Solvable potentials from below for a cosh-type well on the line

(a) A particle on the line has H = −d²/dx² + V with V = cosh²x − 12 sech²x (ħ²/2m = 1). E₀ < E₁ < … are its levels among even states. Bound the first levels from below, each by its own solvable potential, and enclose the spacing E₁ − E₀.
(b) As in (a), with V = 9 cosh²x − 12 sech²x.

Bounds are rounded outwards (lower ones down, upper ones up). Percentages and bounds on E₁ − E₀ come from the rounded numbers as printed.

(a) Put y = sech²x ∈ (0, 1], so that y′ = −2y tanh x, tanh²x = 1 − y and V = 1/y − 12y.

By the min–max principle, V ≥ V₀ + C everywhere puts each level at least C above the matching level of V₀. The best V₀ can differ for each n.

Level n = 0. The Pöschl–Teller potential V₀ = −336y/25 has levels eₙ = −(16/5 − 2n)² for n < 8/5, and a continuum from 0. Since
  y(V − V₀ − 12/5) = 1 − 12y/5 + 36y²/25 = (36/25)(y − 5/6)² ≥ 0
min–max gives E₀ ≥ −256/25 + 12/5 = −196/25.

Level n = 1. The Pöschl–Teller potential V₀ = −20y has levels eₙ = −(4 − 2n)² for n < 2, and a continuum from 0. Since
  y(V − V₀ − 28/5) = 1 − 28y/5 + 8y² = 8(y − 7/20)² + 1/50 ≥ 0
min–max gives E₁ ≥ −4 + 28/5 = 8/5.

Level n = 2. The Pöschl–Teller potential V₀ = −30y has levels eₙ = −(5 − 2n)² for n < 5/2, and a continuum from 0. Since
  y(V − V₀ − 42/5) = 1 − 42y/5 + 18y² = 18(y − 7/30)² + 1/50 ≥ 0
min–max gives E₂ ≥ −1 + 42/5 = 37/5.

Upper bounds. The eigenvalues of H on any two-dimensional subspace, its Ritz values, lie above E₀ and E₁ in turn. Take φ = (sech x)^(5/2) and the orthogonal χ = (y − 5/6)φ. Matrix elements are taken as (g, Hh) = ∫(g′h′ + Vgh). Averaging over the normalized φ², ⟨yⁿ⁺¹⟩/⟨yⁿ⟩ = (2n + 5)/(2(n + 3)), so ⟨1/y⟩ = 4/3, ⟨y⟩ = 5/6, ⟨y²⟩ = 35/48 and ⟨y³⟩ = 21/32. Then
  (φ, Hφ) = ⟨1/y + 25/4 − 73y/4⟩ = 4/3 + 25/4 − 365/24 = −61/8
  (φ, Hχ) = ⟨−5/(6y) − 101/24 + 635y/24 − 93y²/4⟩ = −10/9 − 101/24 + 3175/144 − 1085/64 = −43/192
  (χ, Hχ) = ⟨25/(36y) + 385/144 − 4381y/144 + 59y² − 129y³/4⟩ = 25/27 + 385/144 − 21905/864 + 2065/48 − 2709/128 = 119/1152
  ‖χ‖² = ⟨25/36 − 5y/3 + y²⟩ = 25/36 − 25/18 + 35/48 = 5/144
The Ritz values solve (E + 61/8)(E − 119/40) = 1849/1280, so E₀ ≤ −93/40 − √((53/10)² + 1849/1280) < −7.759 and E₁ ≤ −93/40 + √((53/10)² + 1849/1280) < 3.110.

So −7.840 ≤ E₀ ≤ −7.759 and 1.600 ≤ E₁ ≤ 3.110, which gives 9.359 ≤ E₁ − E₀ ≤ 10.950. Numerically (not certified) the levels are −7.7742, 2.8281 and 12.0306, so the lower bounds −7.840, 1.600 and 7.400 miss by 0.62%, 12% and 44% of the first spacing.

(b) Put y = sech²x ∈ (0, 1], so that y′ = −2y tanh x, tanh²x = 1 − y and V = 9/y − 12y.

Level n = 0. The Pöschl–Teller potential V₀ = −208y/9 has levels eₙ = −(13/3 − 2n)² for n < 13/6, and a continuum from 0. Since
  y(V − V₀ − 20) = 9 − 20y + 100y²/9 = (100/9)(y − 9/10)² ≥ 0
min–max gives E₀ ≥ −169/9 + 20 = 11/9.

Level n = 1. The Pöschl–Teller potential V₀ = −42y has levels eₙ = −(6 − 2n)² for n < 3, and a continuum from 0. Since
  y(V − V₀ − 164/5) = 9 − 164y/5 + 30y² = 30(y − 41/75)² + 13/375 ≥ 0
min–max gives E₁ ≥ −16 + 164/5 = 84/5.

Level n = 2. The Pöschl–Teller potential V₀ = −56y has levels eₙ = −(7 − 2n)² for n < 7/2, and a continuum from 0. Since
  y(V − V₀ − 198/5) = 9 − 198y/5 + 44y² = 44(y − 9/20)² + 9/100 ≥ 0
min–max gives E₂ ≥ −9 + 198/5 = 153/5.

Upper bounds. Take φ = (sech x)^(9/2) and the orthogonal χ = (y − 9/10)φ. Averaging over the normalized φ², ⟨yⁿ⁺¹⟩/⟨yⁿ⟩ = (2n + 9)/(2(n + 5)), so ⟨1/y⟩ = 8/7, ⟨y⟩ = 9/10, ⟨y²⟩ = 33/40 and ⟨y³⟩ = 429/560. Then
  (φ, Hφ) = ⟨9/y + 81/4 − 129y/4⟩ = 72/7 + 81/4 − 1161/40 = 423/280
  (φ, Hχ) = ⟨−81/(10y) − 369/40 + 2331y/40 − 165y²/4⟩ = −324/35 − 369/40 + 20979/400 − 1089/32 = −369/5600
  (χ, Hχ) = ⟨729/(100y) + 81/400 − 27909y/400 + 233y²/2 − 217y³/4⟩ = 1458/175 + 81/400 − 251181/4000 + 7689/80 − 13299/320 = 16341/56000
  ‖χ‖² = ⟨81/100 − 9y/5 + y²⟩ = 81/100 − 81/50 + 33/40 = 3/200
The Ritz values solve (E − 423/280)(E − 5447/280) = 45387/156800, so E₀ ≤ 587/56 − √((314/35)² + 45387/156800) < 1.50 and E₁ ≤ 587/56 + √((314/35)² + 45387/156800) < 19.47.

So 1.22 ≤ E₀ ≤ 1.50 and 16.80 ≤ E₁ ≤ 19.47, which gives 15.30 ≤ E₁ − E₀ ≤ 18.25. Numerically (not certified) the levels are 1.474, 19.152 and 37.750, so the lower bounds 1.22, 16.80 and 30.60 miss by 1.4%, 13% and 40% of the first spacing.